Second-order bounds on the dipole moment μ_z of TlCl

TlCl has a bond of 2.53 Å, with z pointing from Tl to Cl. Ĥ is the Coulomb Hamiltonian of 10 electrons (28 more are frozen) in 8 orbitals: 7σ² 8σ² 4π⁴ 9σ² of Hartree–Fock (RHF) in def2-TZVP (whose core potential replaces a further 60 electrons, not counted in the labels), and the span of their 3 most occupied MP2 natural virtuals. Its rounded integrals define a finite-basis problem, not the continuum one. Energies are in Eh, with totals counted from E(RHF) = −631.108 Eh. The Fock levels are 7σ −0.863, 8σ −0.513, 4π −0.402, 9σ −0.359, 10σ 0.380 and 5π 0.428. Percentages are uncertified weights of vectors in excitations i → a of the RHF determinant (only the largest are listed).

ψ is the lowest of 328 ¹A₁ states (in C₂v), and A is the dipole moment μ_z, Σqz over all charges q, about the centre of nuclear charge (in D). Operators are projected on these states. Enclose ⟨A⟩ in ψ with a width quadratic in the error of the trial states φ: the normalized Møller–Plesset wavefunctions through a given order. A sharp floor under the second level may be used. Bounds are rounded outwards. Widths are taken from the printed bounds; other table entries, intermediate steps and diagnostics use unrounded values.

As exceptions, shares of the width and ratios quoted in the text come from the printed numbers. The bound s on the sine of φ's angle to ψ is rounded up.

The one-electron matrix of A has the rounded eigenvalues −11.3, −10.89 (×2), −4.93 (×2), −3.95, 1.77, 5.08, and the frozen electrons add 41.64. Filling the unrounded ones from either end with 5 pairs gives A₋ = −44.3 ≤ A ≤ A₊ = 27.7. The second ¹A₁ level (64% 9σ → 10σ), rounded down, is β = 0.446. A verified Cholesky factorization of Ĥ − β plus a rank-one term proves that only ψ lies below it (this step needs the whole matrix, and is not timed below). Let E and a be the means in φ, r = (Ĥ − E)φ, σ = ‖r‖ and f = (A − a)φ. By Temple and Eckart, the sine of φ's angle to ψ is at most s = σ/√(σ² + (β − E)²).

For x ⊥ φ, subtracting [Ĥ, |x⟩⟨φ| − |φ⟩⟨x|] from A leaves ⟨A⟩ unchanged since ψ is an eigenstate (the hypervirial theorem). In φ, the mean becomes a′ = a − 2⟨r, x⟩ and the spread ρ = ‖f − Kx‖, where K is Ĥ − E projected off φ. Splitting ψ along and across φ then puts ⟨A⟩ between a′ ∓ 2sρ + s²(A∓ − a′ ∓ 2σ‖x‖), and solving Kx ≈ f removes the term linear in s.

Order 3 has E = −0.0420 and σ = 0.005065, so s = 0.005065/√(0.005065² + 0.4880²) ≈ 0.0104. It has a = −4.73253, ‖f‖ = 7.343 and ⟨r, f⟩ = 0.000885. On f, K has mean 0.65785 and root mean square 0.67085, so the best multiple is x = (0.65785/0.67085²) f = 1.46 f, with ρ = 7.343×√(1 − (0.65785/0.67085)²) ≈ 1.44. With x minimizing ρ among m vectors f, Kf, …:
m | ms | ρ | ‖x‖ | a′ | 2sρ | lower | upper
0 | – | 7.34 | 0 | −4.73253 | 0.152 | −4.89 | −4.57
1 | 0.6 | 1.44 | 10.7 | −4.73512 | 0.0299 | −4.770 | −4.701
2 | 2 | 0.628 | 11.4 | −4.73686 | 0.0130 | −4.755 | −4.720
4 | 3 | 0.174 | 11.6 | −4.73808 | 0.00361 | −4.746 | −4.730
8 | 5 | 0.0140 | 11.7 | −4.73799 | 0.000290 | −4.7426 | −4.7341
16 | 7 | 2.17×10⁻⁵ | 11.7 | −4.73798 | 4.51×10⁻⁷ | −4.7423 | −4.7344

At m = 8 the bounds are −4.73799 − 0.000290 − 0.000108×(39.56 + 0.12) and −4.73799 + 0.000290 + 0.000108×(32.44 + 0.12). The two terms in ρ are then 6.8% of the width, against 95% at m = 0. The last x is 77% 9σ → 10σ and 16% 4π → 5π, and its largest contributions to a′ − a are −0.0048 (9σ → 10σ), −0.00084 (4π 9σ² → 10σ² 5π) and 0.00072 (8σ 4π² 9σ → 10σ² 5π²).

Diagonalization gives −4.73793, from which these errors are counted. Each row uses the first m within 15% of its best width, and the last column divides its width by 0.280, the distance from RHF's −5.018 to the uncertified true −4.738 (A₋ or A₊ marks a bound no better than that):
φ | dimension | σ | s | error of a | of the last a′ | width at m = 0 | m used | lower | upper | relative width
RHF | 1 | 0.246 | 0.483 | −0.28 | −0.13 | 34 | 2 | −17 | 6 | 82
order 1 | 44 | 0.0633 | 0.130 | −0.14 | −0.0053 | 5.2 | 4 | −5.6 | −4.0 | 5.7
order 2 | 251 | 0.0167 | 0.0342 | 0.016 | −0.00062 | 1.2 | 8 | −4.787 | −4.698 | 0.32
order 3 | 328 | 0.00506 | 0.0104 | 0.0054 | −4.6×10⁻⁵ | 0.32 | 8 | −4.7426 | −4.7341 | 0.030
order 4 | 328 | 0.00152 | 0.00313 | 0.0024 | −4.0×10⁻⁶ | 0.093 | 16 | −4.73833 | −4.73762 | 0.0025

From order 1 to order 4, s falls 42-fold, the plain width 56-fold and the corrected one 2300-fold. The RHF value, −5.017631, is first excluded by order 2, and order 4 proves that correlation in this space raises ⟨A⟩ by 0.27930 to 0.28002 D. ⟨A⟩ is negative, as order 1 is the first to prove, so that the Cl end is the negative one. Of the uncertified shift, 0.280, changes of occupation (chiefly 8σ −0.013, 4π −0.030, 9σ −0.016, 10σ +0.023 and 5π +0.036) supply 0.036. The other 0.244 is off-diagonal, A_pq times the density matrix, with its largest terms from 8σ–9σ (2×6.37×0.0117 ≈ 0.15), 4π–5π (4×2.42×0.00513 ≈ 0.050) and 9σ–10σ (2×4.75×0.00317 ≈ 0.030).

Changing Tl–Cl from 2.53 Å, with new orbitals, order 4 gives:
Tl–Cl | RHF | range | s | m | ρ | a′ | lower | upper
2.20 Å | −2.25 | [−37, 28.5] | 0.0035 | 16 | 7.4×10⁻⁶ | −2.03550 | −2.03591 | −2.03514
3.00 Å | −8.72 | [−59, 24.5] | 0.0040 | 16 | 0.00010 | −8.3917 | −8.3925 | −8.3911
3.40 Å | −11.6 | [−51.4, 18.8] | 0.0070 | 16 | 3.5×10⁻⁵ | −11.2496 | −11.2516 | −11.2481
4.00 Å | −15.63 | [−61.4, 14.8] | 0.0071 | 8 | 0.015 | −15.3151 | −15.3177 | −15.3133

So ⟨A⟩ falls at each step from 2.20 Å to 4.00 Å.